Spectral gap of a quantum graph with ten vertices and 17 wires

The wires are AD, CI, CJ, DF, DG, EF, FI, GH, HJ of length 1; AB, AE, AH, BC, BE, GI, GJ, HI of length 2. The Hamiltonian is −d²/dx², with ψ continuous and outgoing slopes that add up to zero at each vertex, so λ₁ = 0. Bound the gap λ₂. How far does it fall when a wire is cut at its midpoint?

Bounds are rounded outwards (lower ones down, upper ones up). Percentages and ratios come from the printed bounds.

No single cut disconnects the graph, so rearrangement compares it with a ring of the same length 25: λ₂ ≥ 4π²/625 ≥ 0.0631.

From above, take ψ linear on each wire, with A = 5, B = 9, C = −3, D = 0, E = 8, F = 2, G = −6, H = −6, I = −4, J = −7.

wire | ℓ | ∫ψ′² | ∫ψ | ∫ψ²
AB | 2 | 8 | 14 | 302/3
AD | 1 | 25 | 5/2 | 25/3
AE | 2 | 9/2 | 13 | 86
AH | 2 | 121/2 | −1 | 62/3
BC | 2 | 72 | 6 | 42
BE | 2 | 1/2 | 17 | 434/3
CI | 1 | 1 | −7/2 | 37/3
CJ | 1 | 16 | −5 | 79/3
DF | 1 | 4 | 1 | 4/3
DG | 1 | 36 | −3 | 12
EF | 1 | 36 | 5 | 28
FI | 1 | 36 | −1 | 4
GH | 1 | 0 | −6 | 36
GI | 2 | 2 | −10 | 152/3
GJ | 2 | 1/2 | −13 | 254/3
HI | 2 | 2 | −10 | 152/3
HJ | 1 | 1 | −13/2 | 127/3
all | 25 | 305 | −1/2 | 2252/3

With its mean removed, λ₂ ≤ 305/(2252/3 − (−1/2)²/25) = 91500/225197 ≤ 0.4064.

On all such functions, ∫ψ′² − 0.39∫ψ² has the diagonal (1.59, 0.72, 1.98, 2.61, 1.35, 2.61, 2.22, 2.22, 2.22, 1.98) and the off-diagonals −1.065 for ℓ = 1 and −0.63 for ℓ = 2. Of its pivots 1.59, 0.470, 1.14, 1.24, −4.38, 3.25, 1.85, 1.72, 1.52, 0.228, one is negative, so these functions' gap exceeds 0.39. The rest of a general ψ vanishes at the vertices, adds its energy without a cross term, and costs at least π²/4. By Cauchy–Schwarz, 1/λ₂ ≤ 1/0.39 + 4/π², so λ₂ ≥ 0.3367. Dividing the wires into equal elements, the same two arguments give:

length | nodes | lower | upper | width/upper | time
1 | 18 | 0.362 | 0.377 | 4.0% | 1 ms
1/2 | 43 | 0.3646 | 0.3681 | 0.95% | 3 ms
1/4 | 93 | 0.36510 | 0.36595 | 0.23% | 5 ms
1/8 | 193 | 0.36521 | 0.36543 | 0.060% | 20 ms

On a wire of length ℓ, a solution of energy k² is fixed by its end values, which allows an exact count. The number of levels below k² is Σ⌊kℓ/π⌋ plus the number of negative Gaussian pivots of the vertex matrix with diagonal Σ cot kℓ and off-diagonals −1/sin kℓ.

Here every kℓ is below π, so only the pivots count.

k | pivots, A to J | count
0.60436 | 2.58, 0.694, 1.63, 1.61, −14.4, 4.96, 3.00, 2.74, 2.28, 3.0×10⁻⁵ | 1
0.60437 | 2.58, 0.694, 1.63, 1.61, −14.4, 4.96, 3.00, 2.74, 2.28, −0.00037 | 2

The count alone gives 0.365251 ≤ λ₂ ≤ 0.365264, and its lower bound is 5.8 times the first one.

A cut only removes a constraint, so it cannot raise λ₂. The same count is repeated for each wire.

cut | trial ψ at its vertices | new λ₂ ≥ | new λ₂ ≤ | change of midpoint
BC | 9, −3 | 0.20882 | 0.20883 | −43%
AH | 5, −6 | 0.25109 | 0.25110 | −31%
DG | 0, −6 | 0.25722 | 0.25723 | −30%
EF | 8, 2 | 0.23425 | 0.23426 | −36%
FI | 2, −4 | 0.25574 | 0.25575 | −30%
AD | 5, 0 | 0.28902 | 0.28903 | −21%
AB | 5, 9 | 0.29109 | 0.29110 | −20%
CJ | −3, −7 | 0.28735 | 0.28736 | −21%
AE | 5, 8 | 0.33866 | 0.33867 | −7.3%
DF | 0, 2 | 0.35320 | 0.35321 | −3.3%
GI | −6, −4 | 0.35891 | 0.35892 | −1.7%
HI | −6, −4 | 0.35884 | 0.35885 | −1.8%
BE | 9, 8 | 0.33133 | 0.33134 | −9.3%
CI | −3, −4 | 0.34292 | 0.34293 | −6.1%
GJ | −6, −7 | 0.36432 | 0.36433 | −0.26%
HJ | −6, −7 | 0.36174 | 0.36175 | −0.96%
GH | −6, −6 | 0.36524 | 0.36525 | −0.003%

Among these, the largest fall is 43%, for BC.